Casimir bounds for spins 1 on a decagonal bipyramid

All 12 sites have spin s = 1. H = Σ J Sᵢ·Sⱼ over 30 bonds:
J = 4 on 1–2, 3–4, 5–6, 7–8, 9–10
J = 2 on 1–12, 2–11, 2–12, 3–12, 4–11, 4–12, 5–12, 6–11, 6–12, 7–12, 8–11, 8–12, 9–12, 10–11, 10–12
J = 1 on 1–11, 3–11, 5–11, 7–11, 9–11
J = −1 on 1–10, 2–3, 4–5, 6–7, 8–9
Bound E₀, the lowest of its 531,441 energies, by splitting H into solvable pieces.

Bounds are rounded outwards (lower ones down, upper ones up). Gaps, the slack and its shares come from the printed numbers.

If H is a sum of pieces, E₀ is at least the sum of their lowest eigenvalues. S(A) sums the spins on the sites A, so S(A)² = Σ s(s+1) + 2Σ Sᵢ·Sⱼ. Two such spins of sizes a and b, coupled to c (written a ⊗ b → c), have S(A)·S(B) = [c(c+1) − a(a+1) − b(b+1)]/2. Images are under the 5 symmetries generated by (1 3 5 7 9)(2 4 6 8 10).

Minimizing each bond, E₀ ≥ −5×4×1×(1 + 1) − 5×1×1 − 5×1×(1 + 1) − 15×2×1×(1 + 1) = −115. That would need S₁₁·S(1…10) = −10×2 = −20, below its minimum −11.

A star is a site with some of its neighbours. A linear program shares the couplings among stars:
  S₁·S(2,11,12) ≥ −1×(3 + 1) = −4; likewise S₃·S(4,11,12), S₅·S(6,11,12), S₇·S(8,11,12) and S₉·S(10,11,12)
  2 S₂·S(1,11,12) ≥ −2×1×(3 + 1) = −8; likewise S₄·S(3,11,12), S₆·S(5,11,12), S₈·S(7,11,12) and S₁₀·S(9,11,12)
  S₁·S(2,12) ≥ −1×(2 + 1) = −3; likewise S₃·S(4,12), S₅·S(6,12), S₇·S(8,12) and S₉·S(10,12)
  −S₁·S₁₀ ≥ −1×1 = −1; likewise S₂·S₃, S₄·S₅, S₆·S₇ and S₈·S₉
Pairs in several pieces get their full J: 2 + 2×1 = 4 on 1–2; 2×1 = 2 on 1–12 (and pairs equivalent by symmetry). So E₀ ≥ −5×4 − 5×8 − 5×3 − 5×1 = −80. No weights do better: ⟨Sᵢ·Sⱼ⟩ = −1.8 on 1–2; 1 on 1–10; −1 on 1–11, 2–12; −1.2 on 1–12, 2–11 (and images) obeys all such inequalities at this energy. But it makes S(1,2,11)² = 6 + 2×(−1.8 − 1 − 1.2) = −2, below its minimum 0.

Adding triangles:
  0.5 S(1,2,11)² ≥ 0; likewise S(3,4,11)², S(5,6,11)², S(7,8,11)² and S(9,10,11)²
  S(1,2,12)² ≥ 0; likewise S(3,4,12)², S(5,6,12)², S(7,8,12)² and S(9,10,12)²
  S₂·S(1,11) ≥ −1×(2 + 1) = −3; likewise S₄·S(3,11), S₆·S(5,11), S₈·S(7,11) and S₁₀·S(9,11)
  −S₁·S₁₀ ≥ −1×1 = −1; likewise S₂·S₃, S₄·S₅, S₆·S₇ and S₈·S₉
Pairs in several pieces get their full J: 2 + 2×1 = 4 on 1–2; 2×1 = 2 on 2–11 (and pairs equivalent by symmetry). Subtract the squares' s(s+1) terms, 22.5×2 = 45. So E₀ ≥ −5×3 − 5×1 − 45 = −65. Bicliques such as S(11,12)·S(1…10) gain nothing.

S(A)², S(B)² and S(A)·S(B) commute, so mixed pieces are solvable too, bonded or not:
  (10/11) S₁₂·S(1…10) + (41/484) S(1…10)² is least at 1 ⊗ 5 → 4: (10/11)×(−6) + (41/484)×30 = −705/242
  −(26/121) S(1,2)·S(3,4,5,6) + (51/242) S(1,2)² + (1/44) S(3,4,5,6)² is least at 2 ⊗ 4 → 6: −(26/121)×8 + (51/242)×6 + (1/44)×20 = 0 [5 images]
  −(1/11) S₂·S(3,6,8,9,12) + (1/44) S(3,6,8,9,12)² is least at 1 ⊗ 2 → 3: −(1/11)×2 + (1/44)×6 = −1/22 [5 images]
  (10/11) S₁₁·S(2,4,6,8,10) + (5/44) S(2,4,6,8,10)² is least at 1 ⊗ 4 → 3: (10/11)×(−5) + (5/44)×20 = −25/11
  (1/11) S₂·S(1,4,11,12) + (1/44) S(1,4,11,12)² is least at 1 ⊗ 2 → 1: (1/11)×(−3) + (1/44)×6 = −3/22 [5 images]
  (21/22) S(1,2)·S(11,12) + (63/44) S(1,2)² − (1/44) S(11,12)² is least at 1 ⊗ 2 → 1: (21/22)×(−3) + (63/44)×2 − (1/44)×6 = −3/22 [5 images]
  −(4/11) S₂·S(3,4) + (2/11) S(3,4)² is least at 1 ⊗ 1 → 2: −(4/11)×1 + (2/11)×2 = 0 [5 images]
  −(13/22) S₁·S₁₀ ≥ −(13/22)×1×1 = −13/22; likewise S₂·S₃, S₄·S₅, S₆·S₇ and S₈·S₉
Pairs in several pieces get their full J: 63/22 + 51/121 + 4/11 + 41/242 + 1/11 + 2×1/22 = 4 on 1–2; 41/242 + 1/22 − 26/121 = 0 on 1–3, 1–5, 1–6, 1–8; 41/242 + 3×1/22 − 1/11 − 26/121 = 0 on 1–4; 41/242 + 2×1/22 − 1/11 − 26/121 − 4/11 − 13/22 = −1 on 1–10; 21/22 + 1/22 = 1 on 1–11; 21/22 + 10/11 + 3×1/22 = 2 on 1–12; 5/22 + 41/242 + 1/11 + 2×1/22 − 26/121 − 4/11 = 0 on 2–4; 5/22 + 41/242 − 2×1/11 − 26/121 = 0 on 2–6; 21/22 + 10/11 + 1/11 + 1/22 = 2 on 2–11; 21/22 + 10/11 + 1/11 + 3×1/22 − 1/11 = 2 on 2–12; 5×1/22 − 5×1/22 = 0 on 11–12 (and pairs equivalent by symmetry). Subtract the squares' s(s+1) terms, (230/11)×2 = 460/11. So E₀ ≥ −705/242 − 5×1/22 − 25/11 − 5×3/22 − 5×3/22 − 5×13/22 − 460/11 = −12475/242.

Any state's mean energy bounds E₀ from above. A collinear state with 2, 4, 5, 8, 9 down frustrates 1–11, 1–12, 2–3, 3–11, 3–12, 6–11, 6–12, 7–11, 7–12, 10–11, 10–12 and gives −5×4 − 8×2 − 6×1 + 4×1 + 7×2 = −24. In a coupled state Sᵢ acts as gᵢS(A) (projection theorem), with g = 1 at first. Joining A to B adds the energy K times the product S(A)·S(B), where K = Σ J gᵢgⱼ over the bonds between them:
  Align S(11,12) to 2: g = 1/2.
  S₃ with S₄, 1 ⊗ 1 → 0: product (0 − 2 − 2)/2 = −2, K = 4, energy −8.
  S₉ with S₁₀, 1 ⊗ 1 → 1: product (2 − 2 − 2)/2 = −1, K = 4, energy −4; g scales by 1/2 and 1/2.
  S(9,10) with S(11,12), 1 ⊗ 2 → 1: product (2 − 2 − 6)/2 = −3, K = 1×(1/2)×(1/2) + 3×2×(1/2)×(1/2) = 1.75, energy −5.25; g scales by (2 − 3)/2 = −1/2 and 3/2.
  S₈ with S(9,10,11,12), 1 ⊗ 1 → 1: product (2 − 2 − 2)/2 = −1, K = −1×(−1/4) + 2×2×(3/4) = 3.25, energy −3.25; g scales by 1/2 and 1/2.
  S₅ with S₆, 1 ⊗ 1 → 0: product (0 − 2 − 2)/2 = −2, K = 4, energy −8.
  S₁ with S₂, 1 ⊗ 1 → 0: product (0 − 2 − 2)/2 = −2, K = 4, energy −8.
  S₇ with S(8…12), 1 ⊗ 1 → 0: product (0 − 2 − 2)/2 = −2, K = 4×(1/2) + 1×(3/8) + 2×(3/8) = 3.125, energy −6.25.
So E₀ ≤ −3×8 − 4 − 5.25 − 3.25 − 6.25 = −42.75, with S = 0.

method | certified E₀ | relative gap to −45.481
30 bonds | ≥ −115.000 | 153%
+ 2136 stars | ≥ −80.000 | 76%
+ 20 triangles | ≥ −65.000 | 43%
+ 1043 bicliques | ≥ −65.000 | 43%
32 pieces as above | ≥ −51.550 | 13%
best mixed pieces found on pairs, ≤ 6 connected sites, stars or bicliques (0.3 s) | ≥ −51.402 | 13%
SDP, ⟨O†O⟩ ≥ 0 for O linear in the spins (14 moments, <0.1 s) | ≥ −64.656 | 42%
SDP, O quadratic (457 moments, 0.9 s) | ≥ −48.245 | 6.1%
collinear | ≤ −24.000 | 47%
coupled | ≤ −42.750 | 6.0%
matrix-product state (80 multiplets kept, S = 0, 1 s) | ≤ −45.481 | 0

Uncertified ⟨Sᵢ·Sⱼ⟩, averaged over images, in the matrix-product state (coupled state in brackets): −1.563 (−1.600) on 1–2, 0.494 (0.050) on 1–10, −0.039 (−0.300) on 1–11, −0.096 (−0.300) on 1–12, −0.558 (−0.300) on 2–11, −0.501 (−0.300) on 2–12. The last split's slack, −45.481 + 51.55 = 6.069, divides among its pieces by how far their means in that state (from unrounded correlations) exceed their minima:
piece | mean | minimum | share with images
−(13/22) S₁·S₁₀ | −0.29 | −13/22 | 25%
−(26/121) S(1,2)·S(3,4,5,6) + (51/242) S(1,2)² + (1/44) S(3,4,5,6)² | 0.19 | 0 | 16%
(10/11) S₁₁·S(2,4,6,8,10) + (5/44) S(2,4,6,8,10)² | −1.40 | −25/11 | 14%
−(1/11) S₂·S(3,6,8,9,12) + (1/44) S(3,6,8,9,12)² | 0.11 | −1/22 | 13%
(10/11) S₁₂·S(1…10) + (41/484) S(1…10)² | −2.21 | −705/242 | 12%
(21/22) S(1,2)·S(11,12) + (63/44) S(1,2)² − (1/44) S(11,12)² | −0.024 | −3/22 | 9%
−(4/11) S₂·S(3,4) + (2/11) S(3,4)² | 0.078 | 0 | 6%
(1/11) S₂·S(1,4,11,12) + (1/44) S(1,4,11,12)² | −0.071 | −3/22 | 5%